Critical couplings of the well r e^(−r) + e^(−2r), from Birman–Schwinger traces

In the continuum in three dimensions, H = −∇² − g v(r) (ħ = 1, mass ½), with v(r) = r e^(−r) + e^(−2r). Bound states with ℓ = 0 appear at couplings g₁ < g₂ < …. Bound the first two from the sums Tₙ = Σⱼ gⱼ⁻ⁿ, then repeat for v multiplied by e^(−r) and for v multiplied by r.

Bounds are rounded outwards (lower ones down, upper ones up). Percentages come from the printed numbers.

At zero energy the reduced radial function obeys f″ = −g v f. Starting from f(∞) = 1, it is regular when the Jost function D(g) = f(0) vanishes. In f = Σ(−g)ⁿfₙ, with f₀ = 1, each fₙ₊₁ is v fₙ integrated twice from infinity. With D = Σ(−g)ⁿdₙ:

v f₀ = r e^(−r) + e^(−2r)
f₁ = (2 + r)e^(−r) + e^(−2r)/4
d₁ = 2 + 1/4 = 9/4 = 2.25
v f₁ = (2r + r²)e^(−2r) + (2 + 5r/4)e^(−3r) + e^(−4r)/4
f₂ = (7/8 + r + r²/4)e^(−2r) + (17/54 + 5r/36)e^(−3r) + e^(−4r)/64
d₂ = 7/8 + 17/54 + 1/64 = 2083/1728 ≈ 1.205440
v f₂ = (7r/8 + r² + r³/4)e^(−3r) + (7/8 + 71r/54 + 7r²/18)e^(−4r) + (17/54 + 89r/576)e^(−5r) + e^(−6r)/64
f₃ = (53/324 + 65r/216 + r²/6 + r³/36)e^(−3r) + (725/6912 + 23r/216 + 7r²/288)e^(−4r) + (1627/108000 + 89r/14400)e^(−5r) + e^(−6r)/2304
d₃ = 53/324 + 725/6912 + 1627/108000 + 1/2304 = 46003/162000 ≈ 0.2839691
d₄ ≈ 0.03747635, d₅ ≈ 0.003159078

Decimals are shown rounded, and later steps use unrounded values. D is the determinant Π(1 − g/gⱼ) of a positive kernel, so T₁ = d₁, T₂ = d₁T₁ − 2d₂, and so on by Newton's identities:

T₂ = 81/16 − 2083/864 = 2291/864 ≈ 2.651620
T₃ = 2291/384 − 2083/768 + 46003/54000 = 3547423/864000 ≈ 4.105814
T₄ ≈ 9.238081 − 3.196369 + 0.6389306 − 0.1499054 ≈ 6.530737
T₅ ≈ 10.42930

Positivity means Tₙ^(−1/n) < g₁ < Tₙ₋₁/Tₙ. By Bonferroni's inequalities, the first zero of D cut off at order n is a lower bound for odd n and an upper one for even n. A validated node count gives 0.6256957 < g₁ < 0.6256958, and brackets give each printed bound's relative error, from the middle of that interval.

n | Tₙ^(−1/n) | Tₙ₋₁/Tₙ | zero at order n
1 | 0.444 (29%) | none | 0.444 (29%)
2 | 0.614 (1.9%) | 0.849 (36%) | 0.730 (17%)
3 | 0.6245 (0.19%) | 0.646 (3.2%) | 0.6206 (0.81%)
4 | 0.62554 (0.025%) | 0.6287 (0.48%) | 0.62598 (0.045%)
5 | 0.625675 (0.0033%) | 0.62620 (0.081%) | 0.625685 (0.0017%)

Four traces also define a 2×2 Ritz problem, (T₁ − gT₂)(T₃ − gT₄) = (T₂ − gT₃)², or g² − 8.288379g + 4.804805 = 0. Its roots G₁ ≈ 0.62716 and G₂ ≈ 7.6612 give g₁ ≤ 0.6272, 2.0 times closer than T₃/T₄, and g₂ ≤ 7.67. Taking G₂⁻⁴ ≈ 0.000290 out of T₄ raises that trace's bound from 0.6255462 to g₁ ≥ 0.6255532, which removes 4.7% of its error. Taking G₁⁻² ≈ 2.5424 out of T₂ gives g₂ ≥ 3.02, which is 16% below the node count's g₂ ≈ 3.5840.

For v multiplied by e^(−r):
v f₀ = r e^(−2r) + e^(−3r)
f₁ = (1/4 + r/4)e^(−2r) + e^(−3r)/9
d₁ = 1/4 + 1/9 = 13/36 ≈ 0.3611111
v f₁ = (r/4 + r²/4)e^(−4r) + (1/4 + 13r/36)e^(−5r) + e^(−6r)/9
f₂ = (7/512 + r/32 + r²/64)e^(−4r) + (71/4500 + 13r/900)e^(−5r) + e^(−6r)/324
d₂ = 7/512 + 71/4500 + 1/324 = 168667/5184000 ≈ 0.03253607
d₃ ≈ 0.001300979, d₄ ≈ 0.00002923444
T₂ = 169/1296 − 168667/2592000 = 169333/2592000 ≈ 0.06532909
T₃ = 2201329/93312000 − 2192671/186624000 + 5246533249/1344252672000 ≈ 0.01574486
T₄ ≈ 0.005685644 − 0.002125552 + 0.0004697980 − 0.0001169377 ≈ 0.003912952
Then g² − 49.73656g + 183.4334 = 0, so 3.9983 ≤ g₁ ≤ 4.012 and, from T₂, 17.6 ≤ g₂ ≤ 45.8.

For v multiplied by r:
v f₀ = r²e^(−r) + r e^(−2r)
f₁ = (6 + 4r + r²)e^(−r) + (1/4 + r/4)e^(−2r)
d₁ = 6 + 1/4 = 25/4 = 6.25
v f₁ = (6r² + 4r³ + r⁴)e^(−2r) + (6r + 17r²/4 + 5r³/4)e^(−3r) + (r/4 + r²/4)e^(−4r)
f₂ = (57/8 + 21r/2 + 27r²/4 + 2r³ + r⁴/4)e^(−2r) + (143/162 + 85r/54 + 3r²/4 + 5r³/36)e^(−3r) + (7/512 + r/32 + r²/64)e^(−4r)
d₂ = 57/8 + 143/162 + 7/512 = 332663/41472 ≈ 8.021388
d₃ ≈ 4.345468, d₄ ≈ 1.294044
T₂ = 625/16 − 332663/20736 = 477337/20736 ≈ 23.01972
T₃ = 11933425/82944 − 8316575/165888 + 20274217397/1555200000 ≈ 106.7760
T₄ ≈ 667.3500 − 184.6501 + 27.15918 − 5.176174 ≈ 504.6829
Then g² − 3.215552g + 0.6347036 = 0, so 0.210983 ≤ g₁ ≤ 0.21127 and, from T₂, 1.27 ≤ g₂ ≤ 3.01.

In these two cases node counts give g₁ ≈ 3.9996 and 0.211004, and g₂ ≈ 21.081 and 1.4777, so g₂/g₁ goes from 5.73 to 5.27 and 7.00. Bargmann's 1/T₁ now falls short of g₁ by 31% and 24%, and T₂^(−1/2) by 2.2% and 1.2%.